Ground-state bootstrap of an anharmonic well in a magnetic field

A spinless particle of unit mass and charge moves in ℝ³, with ħ = 1, in a uniform field B = 3 along z. H = ½(p − A)² + V, with A = ½B(−y, x, 0) and
  V = (x² − 2)² + 0.25y² + 0.25x²y² + (z − x²/2)².
Bound the ground energy E₀ on both sides.

Bounds, including those on trial energies, are rounded outwards (lower ones down, upper ones up). Widths, growth factors and percentages come from the printed numbers, and keep two significant digits.

Expanded,
  H = 0.5p_x² + 0.5p_y² + 0.5p_z² − 1.5xp_y + 1.5yp_x + 1.25x⁴ + 0.25x²y² − x²z − 2.875x² + 1.375y² + z² + 4.
Means are averaged over the symmetries (x, y) → (−x, −y); y → −y with complex conjugation. The equations of motion are
  i[H, x] = p_x + 1.5y
  i[H, y] = p_y − 1.5x
  i[H, z] = p_z
  i[H, p_x] = 1.5p_y − 5x³ − 0.5xy² + 2xz + 5.75x
  i[H, p_y] = −1.5p_x − 0.5x²y − 2.75y
  i[H, p_z] = x² − 2z
and stationarity gives
  O = xy: ⟨xp_y⟩ + ⟨yp_x⟩ − 1.5⟨x²⟩ + 1.5⟨y²⟩ = 0
  O = xp_x: ⟨p_x²⟩ + 1.5⟨xp_y⟩ + 1.5⟨yp_x⟩ − 5⟨x⁴⟩ − 0.5⟨x²y²⟩ + 2⟨x²z⟩ + 5.75⟨x²⟩ = 0
  O = yp_y: ⟨p_y²⟩ − 1.5⟨xp_y⟩ − 1.5⟨yp_x⟩ − 0.5⟨x²y²⟩ − 2.75⟨y²⟩ = 0
  O = zp_z: ⟨p_z²⟩ + ⟨x²z⟩ − 2⟨z²⟩ = 0
No operator lowers the ground energy, so ⟨O†[H, O]⟩ ≥ 0:
  O = x − iy: −⟨xp_y⟩ + ⟨yp_x⟩ + 1.5⟨x²⟩ + 1.5⟨y²⟩ + 1 ≥ 0
  O = p_x + ip_y: −1.5⟨p_x²⟩ − 1.5⟨p_y²⟩ + 5⟨x³p_y⟩ − 0.5⟨x²yp_x⟩ + 0.5⟨xy²p_y⟩ − 2⟨xzp_y⟩ − 5.75⟨xp_y⟩ − 2.75⟨yp_x⟩ + 7.75⟨x²⟩ + 0.25⟨y²⟩ − ⟨z⟩ − 1.5 ≥ 0
  O = p_x − ip_y: 1.5⟨p_x²⟩ + 1.5⟨p_y²⟩ − 5⟨x³p_y⟩ + 0.5⟨x²yp_x⟩ − 0.5⟨xy²p_y⟩ + 2⟨xzp_y⟩ + 5.75⟨xp_y⟩ + 2.75⟨yp_x⟩ + 7.75⟨x²⟩ + 0.25⟨y²⟩ − ⟨z⟩ − 1.5 ≥ 0
  O = p_x − ix: −⟨p_x²⟩ + 1.5⟨xp_y⟩ − 1.5⟨yp_x⟩ − 5⟨x⁴⟩ − 0.5⟨x²y²⟩ + 2⟨x²z⟩ + 13.25⟨x²⟩ + 0.25⟨y²⟩ − ⟨z⟩ − 2.375 ≥ 0
  O = p_z − iz: −⟨p_z²⟩ + ⟨x²z⟩ − 2⟨z²⟩ + 1.5 ≥ 0
Products of x and p are Weyl-ordered.

The lowest Landau level and V ≥ 0 give E₀ ≥ 1.5. With mixed moments, H equals 2.1 + 0.25x²y² + Σ v†Gv, where the positive pivots of G's Gaussian elimination show that it is a sum of squares:
  v = (ip_z, z, x², 1), G = [0.5, 0.702, −0.351, 0; 0.702, 1, −0.5, 0; −0.351, −0.5, 1.25, −2.0025; 0, 0, −2.0025, 4.145], pivots ≈ 0.50, 0.014, 1.0, 0.13
    v†Gv = 0.5p_z² + 1.25x⁴ − x²z − 4.005x² + z² + 3.443
  v = (p_y, ip_x, iy, x), G = [0.5, −0.483, −0.811, −0.75; −0.483, 0.5, 0.75, 0.732; −0.811, 0.75, 1.375, 1.21; −0.75, 0.732, 1.21, 1.13], pivots ≈ 0.50, 0.033, 0.026, 0.0033
    v†Gv = 0.5p_x² + 0.5p_y² − 1.5xp_y + 1.5yp_x + 1.13x² + 1.375y² − 1.543
So E₀ ≥ 2.1.

By themselves, squares O†O with O above weight 2 add nothing, since their leading terms can't cancel. They count in the rows that impose both ⟨O†O⟩ ≥ 0 and ⟨O†[H, O]⟩ ≥ 0. The weights are 1 for x and y and 2 for z and each momentum. The table has the least and greatest ⟨H⟩ that the constraints allow, for all O up to a weight, from exactly checked semidefinite duals. The width between them is relative to E₀ − min V ≈ 3.73.

constraints | free moments | lower | upper | width | seconds
squares only | 15 | 2.25 | none | — | 0.07
both, weight 2 | 12 | 2.25 | 5.19 | 0.79 | 0.1
both, weight 3 | 34 | 3.645 | 5.02 | 0.37 | 0.3
both, weight 4 | 69 | 3.73218 | 3.7384 | 0.0017 | 2
both, weight 5 | 146 | 3.732359 | 3.732398 | 1.0×10⁻⁵ | 21
both, weight 6 | 245 | 3.73237327 | 3.732392 | 5.0×10⁻⁶ | 230

A trial state with 24 oscillator states a mode gives E₀ ≤ 3.73237369. With constraints left out at weight 4, each bound's distance from the opposite end of the best interval, [3.73237327, 3.73237369], grows by the factor in brackets:

restriction | lower | upper
momenta appear in no product | 3.22 (×2600) | 5.14 (×230)
no product of two momenta | 3.7290 (×17) | 3.89 (×26)
no O above weight 2 mixes variables | 3.55 (×940) | 4.64 (×150)
⟨O†[H, O]⟩ ≥ 0 only to weight 3, stationarity kept | 3.676 (×290) | 4.71 (×160)
⟨O†O⟩ only to weight 3 | 3.7295 (×15) | 3.89 (×26)

With ⟨H⟩ at most the trial state's energy, the constraints bound other means, beside uncertified values.

mean of | certified at weight 4 | an optimum with squares only
L = xp_y − yp_x | [2.5257, 2.5349] | 2.30
x² + y² | [2.0420, 2.0463] | 2.18
x² − y² | [1.3150, 1.3167] | 1.83
(x² + y²)² | [5.1562, 5.1630] | not fixed

The trial states (x + iy)ᵐ exp(−(x² + y²)/4v − z²/1.4) have energies
  m = 0: 0.25/v + 659/140 − 1.5v + 4v² ≤ 5.372 at v = 0.39
  m = 1: 0.5/v + 449/140 − 3v + 12v² ≤ 5.039 at v = 0.32
  m = 2: 0.75/v + 239/140 − 4.5v + 24v² ≤ 5.007 at v = 0.29
  m = 3: 1/v + 29/140 − 6v + 40v² ≤ 5.198 at v = 0.26
At B = 0, weight 4 and a trial state put the ground energy in [3.2200, 3.2258], so the diamagnetic shift is in [0.50657, 0.51238]. Keeping the zero-field state adds B²⟨x² + y²⟩/8 ≈ 2.21, which is 330% above the shift's upper bound. In other fields, at weight 4:

B | E₀ | ⟨xp_y − yp_x⟩
1.5 | [3.398, 3.413] | [1.10, 1.22]
4.5 | [4.1892, 4.1924] | [3.9156, 3.9254]
6 | [4.7306, 4.7323] | [5.3505, 5.3558]